A one-dimensional mixture of three Bose gases with contact repulsion

Spinless particles fill an infinite line, with ħ = 1, total density 1 and pair potentials λc δ(x − x′). We bound the ground-state energy per particle, E, at λ = 0.05, 0.1, 1 and 5.

Species | Density | Mass | c with A | c with B | c with C
A (boson) | 0.5 | 1 | 5 | 3 | 0
B (boson) | 0.1 | 1 | 3 | 5 | 4
C (boson) | 0.4 | 1 | 0 | 4 | 4

Bounds on E and e(γ) are rounded outwards (lower ones down, upper ones up). Gaps come from the printed numbers.

A Lieb–Liniger gas of density n, inverse mass μ and coupling g has the energy density μn³e(γ)/2, with γ = g/(μn). Here e rises from γ at weak coupling to π²/3, and is enclosed from its integral equation, at the unrounded γ. The lowest state of any symmetry is bosonic, so this is a lower bound for any set of species that share μ and g. Split H into such pieces, where the μ's of those that hold a species add to at most its 1/mass, and the g's of those that hold a pair to at most its λc. The pieces' energies add to a lower bound.

λ | Piece | n | μ | g | γ | e(γ) ≥ | Energy
0.05 | AB | 0.6 | 0.58 | 0.15 | 0.431 | 0.32285 | 0.020223
0.05 | BC | 0.5 | 0.417 | 0.1 | 0.480 | 0.35339 | 0.009210
0.05 | A | 0.5 | 0.42 | 0.1 | 0.476 | 0.35127 | 0.009221
0.05 | C | 0.4 | 0.583 | 0.1 | 0.429 | 0.32144 | 0.005997
So E ≥ 0.04465. Unused coupling: BC 0.1.
0.1 | AB | 0.6 | 0.58 | 0.3 | 0.862 | 0.5697 | 0.03569
0.1 | BC | 0.5 | 0.42 | 0.2 | 0.952 | 0.6156 | 0.01616
0.1 | A | 0.5 | 0.42 | 0.2 | 0.952 | 0.6156 | 0.01616
0.1 | C | 0.4 | 0.58 | 0.2 | 0.862 | 0.5697 | 0.01057
So E ≥ 0.0785. Unused coupling: BC 0.2.
1 | AB | 0.6 | 0.59 | 3 | 8.47 | 2.1899 | 0.13954
1 | BC | 0.5 | 0.408 | 2 | 9.80 | 2.2967 | 0.05857
1 | A | 0.5 | 0.41 | 2 | 9.76 | 2.2932 | 0.05876
1 | C | 0.4 | 0.592 | 2 | 8.45 | 2.1874 | 0.04144
So E ≥ 0.2983. Unused coupling: BC 2.
5 | AB | 0.6 | 0.79 | 15 | 31.6 | 2.911 | 0.2484
5 | BC | 0.5 | 0.21 | 6 | 57.1 | 3.071 | 0.0403
5 | A | 0.5 | 0.21 | 10 | 95.2 | 3.155 | 0.0414
5 | C | 0.4 | 0.79 | 14 | 44.3 | 3.012 | 0.0761
So E ≥ 0.406. Unused coupling: BB 4, BC 14.

From above, a group of species shares one Lieb–Liniger wavefunction, with μ averaged over its particles and g over its pairs. Groups that overlap are independent, and add the mean field λc n n′ for each two of their species. Separate domains divide the line; n is then the density inside one, and its energy is weighted by its share.

λ | Group | Domain (share) | n | μ | g | γ | e(γ) ≤ | Energy
0.05 | A | 1 (0.86) | 25/43 | 1 | 0.25 | 0.430 | 0.32223 | 0.027230
0.05 | C | 1 (0.86) | 20/43 | 1 | 0.2 | 0.430 | 0.32223 | 0.013942
0.05 | B | 2 (0.14) | 5/7 | 1 | 0.25 | 0.350 | 0.27002 | 0.006888
So E ≤ 0.04806.
0.1 | A | 1 (0.86) | 25/43 | 1 | 0.5 | 0.860 | 0.5687 | 0.04806
0.1 | C | 1 (0.86) | 20/43 | 1 | 0.4 | 0.860 | 0.5687 | 0.02461
0.1 | B | 2 (0.14) | 5/7 | 1 | 0.5 | 0.700 | 0.4828 | 0.01232
So E ≤ 0.0850.
1 | A | 1 (0.85) | 10/17 | 1 | 5 | 8.50 | 2.1924 | 0.18965
1 | C | 1 (0.85) | 8/17 | 1 | 4 | 8.50 | 2.1924 | 0.09710
1 | B | 2 (0.15) | 2/3 | 1 | 5 | 7.50 | 2.0967 | 0.04659
So E ≤ 0.3334.
5 | A | 1 (0.85) | 10/17 | 1 | 25 | 42.5 | 3.002 | 0.2597
5 | C | 1 (0.85) | 8/17 | 1 | 20 | 42.5 | 3.002 | 0.1330
5 | B | 2 (0.15) | 2/3 | 1 | 25 | 37.5 | 2.967 | 0.0659
So E ≤ 0.459.

Method | λ = 0.05 | λ = 0.1 | λ = 1 | λ = 5
E ≥, pieces of one species (0.02 s per λ) | 0.03519 | 0.0612 | 0.2198 | 0.289
E ≥, pieces of up to two species (0.04 s) | 0.04465 | 0.0785 | 0.2983 | 0.406
E ≥, pieces of up to three species (0.04 s) | 0.04465 | 0.0785 | 0.2983 | 0.406
E ≤, all independent | 0.05070 | 0.0923 | 0.5299 | 1.840
E ≤, one group | 0.05482 | 0.1027 | 0.6149 | 1.239
E ≤, all apart | 0.09299 | 0.1700 | 0.8465 | 1.392
E ≤, best grouping | 0.04806 | 0.0850 | 0.3334 | 0.459
best gap/upper bound | 7.1% | 7.6% | 11% | 12%